Seven quantum particles joined as a network of 9 bonds: bounds from springs

Seven distinguishable particles of mass 1 move in the three-dimensional continuum at zero total momentum. They are bonded along 12, 13, 15, 26, 34, 36, 47, 56, 67, and H = Σpᵢ²/2mᵢ + Σ_bonds v(r), with ħ = 1. Bound the ground-state energy E for v = −1/r and v = r^(3/2).

Bounds are rounded outwards (lower ones down, upper ones up), and the constants in their formulas in the safe direction. Percentages come from the printed numbers.

If the kinetic energy is at least Σap², with each p conjugate to its bond, then E is at least the sum of the lowest levels e(a) of ap² + v. The naive split divides each particle's 1/2m equally among its bonds. Any springs kr²/2 on the bonds give a split that wastes nothing: if their ground state has ⟨r²⟩ = (3/2)D on a bond, then a = kD²/2 and p = Σₗ⟨rₗ·r⟩pₗ/⟨r²⟩ (optimized Hall–Post). In the tables D, a and e are rounded down in turn, and sums count each bond of a row. For k = 1 the normal modes' z = ω² solve (z − 2)(z⁵ − 16z⁴ + 96z³ − 268z² + 342z − 154) = 0, and are 0.973, 2, 2.23, 3.34, 3.68, 5.78, so Σω = ΣD ≈ 10.04.
bonds | naive a | D | a
12, 15 | 1/6 + 1/4 = 5/12 | 1.128084 | 0.636286
13 | 1/6 + 1/6 = 1/3 | 1.081647 | 0.584980
26, 56 | 1/4 + 1/8 = 3/8 | 1.102385 | 0.607626
34 | 1/6 + 1/4 = 5/12 | 1.158642 | 0.671225
36 | 1/6 + 1/8 = 7/24 | 1.013683 | 0.513776
47 | 1/4 + 1/4 = 1/2 | 1.194353 | 0.713239
67 | 1/8 + 1/4 = 3/8 | 1.133923 | 0.642890

For v = −1/r, scaling gives e(a) = −0.25/a. The best springs obey k ∝ 1/D^(3/2), solved by iteration (0.06 s) and rounded.
bond | naive e | e at k = 1 | tuned k | D | a | e
12 (×2) | −0.6000 | −0.3930 | 0.79 | 1.2554 | 0.6225 | −0.4017
13 | −0.7500 | −0.4274 | 0.88 | 1.1645 | 0.5966 | −0.4191
26 (×2) | −0.6667 | −0.4115 | 0.83 | 1.2117 | 0.6093 | −0.4104
34 | −0.6000 | −0.3725 | 0.68 | 1.3831 | 0.6504 | −0.3844
36 | −0.8572 | −0.4866 | 1 | 1.0710 | 0.5735 | −0.4360
47 | −0.5000 | −0.3506 | 0.61 | 1.4878 | 0.6751 | −0.3704
67 | −0.6667 | −0.3889 | 0.72 | 1.3327 | 0.6393 | −0.3911
Summing over bonds gives E ≥ −5.9073 (naive), −3.6350 (k = 1) and −3.6252 (tuned k). Parabolas α + 0.0582 kr²/2 that touch v lie above it, so envelope theory gives Σα + (3/2)Σω ≤ −4.8308 + 13.3481 × √0.0582, and E ≤ −1.6106. A Gaussian with variances sD has ⟨H⟩ ≤ 3.3371/s − 6.4078/√s, so E ≤ −3.0760 at s = 1.08. Write it as exp(−ρ²/4s). Any function of this hyperradius ρ sees at most −0.74158∇² − 26.034/ρ in 18 dimensions, the operator that reproduces those terms, so E ≤ −3.1624.
Thus −3.6252 ≤ E ≤ −3.1624. Relative to the best upper bound, the three splits fall short by 87%, 15% and 15%, and the envelope misses by 49%. Tuning the springs closes 2% of the gap left at k = 1.

For v = r^(3/2), scaling gives e(a) ≥ 2.70809 a^(3/7). The best springs obey k ∝ 1/D^(1/4), solved by iteration (0.06 s) and rounded.
bond | naive e | e at k = 1 | tuned k | D | a | e
12 (×2) | 1.860 | 2.231074 | 0.97 | 1.143539 | 0.634225 | 2.227974
13 | 1.691 | 2.152119 | 0.98 | 1.092874 | 0.585243 | 2.152534
26 (×2) | 1.778 | 2.187438 | 0.98 | 1.114318 | 0.608435 | 2.188686
34 | 1.860 | 2.282778 | 0.96 | 1.179766 | 0.668086 | 2.278196
36 | 1.597 | 2.035677 | 1 | 1.020309 | 0.520515 | 2.047078
47 | 2.012 | 2.342954 | 0.96 | 1.217308 | 0.711282 | 2.340197
67 | 1.778 | 2.240969 | 0.97 | 1.150926 | 0.642445 | 2.240304
Summing over bonds gives E ≥ 16.214 (naive), 19.891521 (k = 1) and 19.891629 (tuned k). Parabolas α + 1.41 kr²/2 that touch v lie above it, so envelope theory gives Σα + (3/2)Σω ≤ 2.931 + 14.868 × √1.41, and E ≤ 20.586. A Gaussian with variances sD has ⟨H⟩ ≤ 3.71680/s + 21.2150 s^(3/4), so E ≤ 19.908 at s = 0.436. Functions of its hyperradius see at most −0.825956∇² + 2.45284 ρ^(3/2) in 18 dimensions, so E ≤ 19.905.
Thus 19.891629 ≤ E ≤ 19.905. Relative to the best upper bound, the three splits fall short by 19%, 0.068% and 0.067%, and the envelope misses by 3.4%. Tuning the springs closes under 1% of the gap left at k = 1.